14 repelling beads joined by 28 springs into a circulant graph

Classical beads a to n move in three dimensions. Each of the springs ab, ae, aj, am, bc, bl, bn, cd, cg, cj, de, dh, dn, ef, ei, fg, fm, fn, gh, gk, hi, hm, ij, il, jk, kl, kn, lm has the energy r²/2, and each of the 91 pairs of beads adds 1/r, r being their distance. Springs can cross. Enclose the lowest energy E₀.

Bounds are rounded outwards (lower ones down, upper ones up), the best c down, and energies in other dimensions up. Unless stated otherwise, gaps come from the printed bounds.

For any w > 0, 1/r ≥ m(w) − wr²/2 with m = (3/2)w^(1/3), and equality at w = 1/r³. Giving each pair a weight w leaves Σ m(w) plus a quadratic form in the positions, with the matrix Ω = L − L(w), where L is the springs' graph Laplacian and L(w) that of the weights. So Ω ⪰ 0 proves E₀ ≥ Σ m(w).

Equal weights. The degrees are 4, 4, 4, 4, 4, 4, 4, 4, 4, 4, 4, 4, 4, 4, and det(λ − L) = λ(λ − 4)(λ³ − 12λ² + 41λ − 43)²(λ³ − 14λ² + 63λ − 91)². Its lowest nonzero root, 2.308, must cover the eigenvalue 14w of L(w), so w = 0.1648 (rounded down) and E₀ ≥ 74.83.

Paths. There are 28, 56, 7 pairs at graph distances D = 1, 2, 3. Try w = c/D³. By Cauchy–Schwarz a pair's r² is at most D times the sum of r² along a shortest path, so it loads each spring there by c/D², shared equally among such paths. The loads, divided by c, are
aj am bc bl cg dh dn ef ei fg hm il jk kn: 1 + 4/4 + 1/9 = 2.1111
ab ae bn cd cj de fm fn gh gk hi ij kl lm: 1 + 4/4 + (1/2)/9 = 2.0556
Loads up to 1 keep Ω ⪰ 0, so c ≈ 0.4737. The unrounded c gives m ≈ 1.1693, 0.5846, 0.3898 and E₀ ≥ 68.20. Testing Ω directly allows c = 0.6422, for 75.49.

Free weights. E is convex in the Gram matrix of the beads, so its minimum in 13 dimensions is easy to find, and its unrounded distances give the best w, here rounded down.
pairs | D | r | w | m | r in 3D
ab ae bn cd cj de fm fn gh gk hi ij kl lm | 1 | 1.309 | 0.445 | 1.1452 | 1.14–1.52
aj am bc bl cg dh dn ef ei fg hm il jk kn | 1 | 1.444 | 0.332 | 1.0387 | 0.92–1.79
ac af bd bm ch di ej en fk gj gm hl ik ln | 2 | 1.936 | 0.137 | 0.7733 | 1.35–2.28
ad an be bf ce ci dj fl gi gl hj hk km mn | 2 | 2.027 | 0.12 | 0.7399 | 1.74–2.35
ah ak bg bi cf cl dk dm eg el fi hn jm jn | 2 | 2.116 | 0.105 | 0.7077 | 1.88–2.42
ai al bj bk ck cn df dg eh em fh gn im jl | 2 | 1.541 | 0.273 | 0.9731 | 1.08–1.75
ag bh cm dl ek fj in | 3 | 2.381 | 0.074 | 0.6298 | 2.24–2.72
Ω has the diagonal 1.102, 1.102, 1.102, 1.102, 1.102, 1.102, 1.102, 1.102, 1.102, 1.102, 1.102, 1.102, 1.102, 1.102, and exact elimination finds only the positive pivots 1.10, 0.822, 0.649, 0.762, 0.564, 0.517, 0.281, 0.02, 0.02, 0.01, 0.02, 0.02, 0.005. So E₀ ≥ 79.69. Weights of 14 digits (0.02 s) give 79.76, and with the best of 150 descents in 3D,
79.76 ≤ E₀ ≤ 82.61.

Relative to the upper bound, the gap is 9.4% with equal weights, 17% with paths, 8.6% with the best c and 3.4% with free weights. The relaxed optimum spans 6 dimensions (numerically), with Σx² = 6.05, 6.05, 3.87, 3.87, 0.747, 0.747 along its principal axes. The trial has Σx² = 8.53, 8.01, 6.06. Of the gap, from unrounded values, 7.4% is the quadratic form Ω, and the tangents lose 92.6%, led by the rows of aj (32.9%), ai (29.3%) and ac (12.2%). The best energies found in 1D (123.83) and in 2D (88.55) obey the same bound.